A spin-5 Bose gas with collision energies 5, 3, 6, 0, 0, 3: bounds for all particle numbers

N bosons of spin f = 5 share one spatial mode, so each has 11 states. With n_F the number of pairs of total spin F = 0, 2, 4, 6, 8, 10,
H = 5 n₀ + 3 n₂ + 6 n₄ + 3 n₁₀.
Bound the ground-state energy E_N for every N, and the energy per pair e = lim 2E_N/N².

Bounds are rounded outwards (lower ones down, upper ones up), and the certificate's constant and x_F terms down. Gaps and percentages come from the printed numbers, and pair fractions are rounded to sum to 1.

The energy per pair is linear in the fractions x_F of pairs with each F, and any condensate bounds it from above. In one Zeeman state the x_F are squared Clebsch–Gordan coefficients, and the energies are about 3 for |5⟩, 1.579 for |4⟩, 1.254 for |3⟩, 2.583 for |2⟩, 2.414 for |1⟩ and 2.591 for |0⟩. The lowest has x = (0, 0, 0, 28/85, 24/95, 135/323). Among all superpositions of two Zeeman states, the following have the two lowest interior minima. The state √p |4⟩ + √(1 − p) |−3⟩ has (30/19) p² + (405/323) (1 − p)² + (7419/3553) p(1 − p), which is 101879/85272 ≤ 1.1948 at p = 71/252. The state √p |3⟩ + √(1 − p) |−1⟩ has at most (405/323) p² + 2.41389 (1 − p)² + (8764/3553) p(1 − p), which is at most 1.2536 at p = 0.983. Varying all 11 amplitudes gives e ≤ 1.1830, with x ≈ (0, 0.15914, 0.00005, 0.33876, 0.26696, 0.23509).

For k = 1, …, 10, the rank-k multipole's square, N + 2 Σ R_k(F) n_F with the 6j symbol R_k(F) = 11{5 5 F; 5 5 k}, isn't negative. So G_k = Σ R_k(F) x_F ≥ −1/(N − 1), which tends to 0. Minimizing over the x_F under such conditions bounds e from below. Start from e ≥ 0 at x₆ = 1, and each time impose the violated one that gains most. Bounds come from the unrounded minima.
1. G₂ = (390 x₀ + 277 x₂ + 60 x₄ − 149 x₆ − 174 x₈ + 225 x₁₀)/390 is −0.382 there. Imposing G₂ ≥ 0 gives e ≥ 1.0492, at x₂ = 149/426 and x₆ = 277/426. In its place, G₁ (which was −0.30) would give no gain, G₅ (which was −0.38) would give no gain and G₆ (which was −0.096) would give no gain.
2. G₁ = (−30 x₀ − 27 x₂ − 20 x₄ − 9 x₆ + 6 x₈ + 25 x₁₀)/30 is −0.510 there. Imposing G₁ ≥ 0 gives e ≥ 1.1617, at x₂ ≈ 0.080, x₆ ≈ 0.613 and x₁₀ ≈ 0.307. In its place, G₆ (which was −0.20) would give 1.1300 and G₅ (which was −0.20) would give 1.0909.
3. G₆ = (13260 x₀ − 5066 x₂ + 2040 x₄ − 1271 x₆ + 4614 x₈ + 225 x₁₀)/13260 is −0.0841 there. Imposing G₆ ≥ 0 gives e ≥ 1.1807, at x₂ ≈ 0.159, x₆ ≈ 0.347, x₈ ≈ 0.259 and x₁₀ ≈ 0.235. In its place, G₅ (which was −0.20) would give 1.1795.
All 10 now hold. As Σ x_F = 1,
5 x₀ + 3 x₂ + 6 x₄ + 3 x₁₀ ≥ 1.18076 + 2.8997 G₂ + 0.17098 G₁ + 0.22619 G₆ + 0.86433 x₀ + 4.45232 x₄,
so for every N, 1.18076 N(N − 1) − 3.29687 N ≤ 2E_N ≤ 1.1830 N(N − 1). This certificate is rounded.

Unrounded, the best condensate has, for k ≤ 8, G₁ ≈ 0.0044, G₂ ≈ 0.00013, G₃ ≈ 0.044, G₄ ≈ 0.15, G₅ ≈ 0.021, G₆ ≈ 0.0036, G₇ ≈ 0.25, G₈ ≈ 0.060. With its energy rounded up to 1.1830, the excess of 0.00224 over 1.18076 comes from the certificate's terms (multiplier times value in the unrounded state), led by 0.22619·0.00362 for G₆ (37%), 0.17098·0.00441 for G₁ (34%), 2.8997·0.000132 for G₂ (17%) and 4.45232·4.45×10⁻⁵ for x₄ (9%). The other 3% is rounding.

Any q of the bosons have at least the q-particle ground energy, so that energy per pair also bounds e. It can be taken for the plain H, or after subtracting the best multiples of the G_k.
q | levels | e ≥, plain | e ≥, with G_k | gap | time
2 | 6 | 0.0000 | 1.1807 | 0.26% | <1 ms
3 | 18 | 0.2224 | 1.1807 | 0.26% | 0.1 s
4 | 55 | 0.6956 | 1.1807 | 0.26% | 0.2 s
6 | 338 | 0.8800 | 1.1807 | 0.26% | 0.6 s
Gaps are shares of 137/66 − 1.1830, the gain over the mean pair energy. So 1.1807 ≤ e ≤ 1.1830. With the energy capped at that upper bound, the linear program proves that the optimal condensate has x₀ ≤ 0.003 and a spin per boson, √(30 G₁), of at most 0.63.

At finite N, the bounds on E_N are:
N | ≥ (same certificate) | ≥ (linear program at this N) | ≤ (diagonalization) | ≤ (condensate)
5 | 3.5 | 3.9 | 8.0 | 11.9
6 | 7.8 | 8.2 | 13.3 | 17.8
8 | 19.8 | 20.4 | 27.8 | 33.2
9 | 27.6 | 28.3 | 37.0 | 42.6
12 | 58.1 | 59.0 | 71.4 | 78.1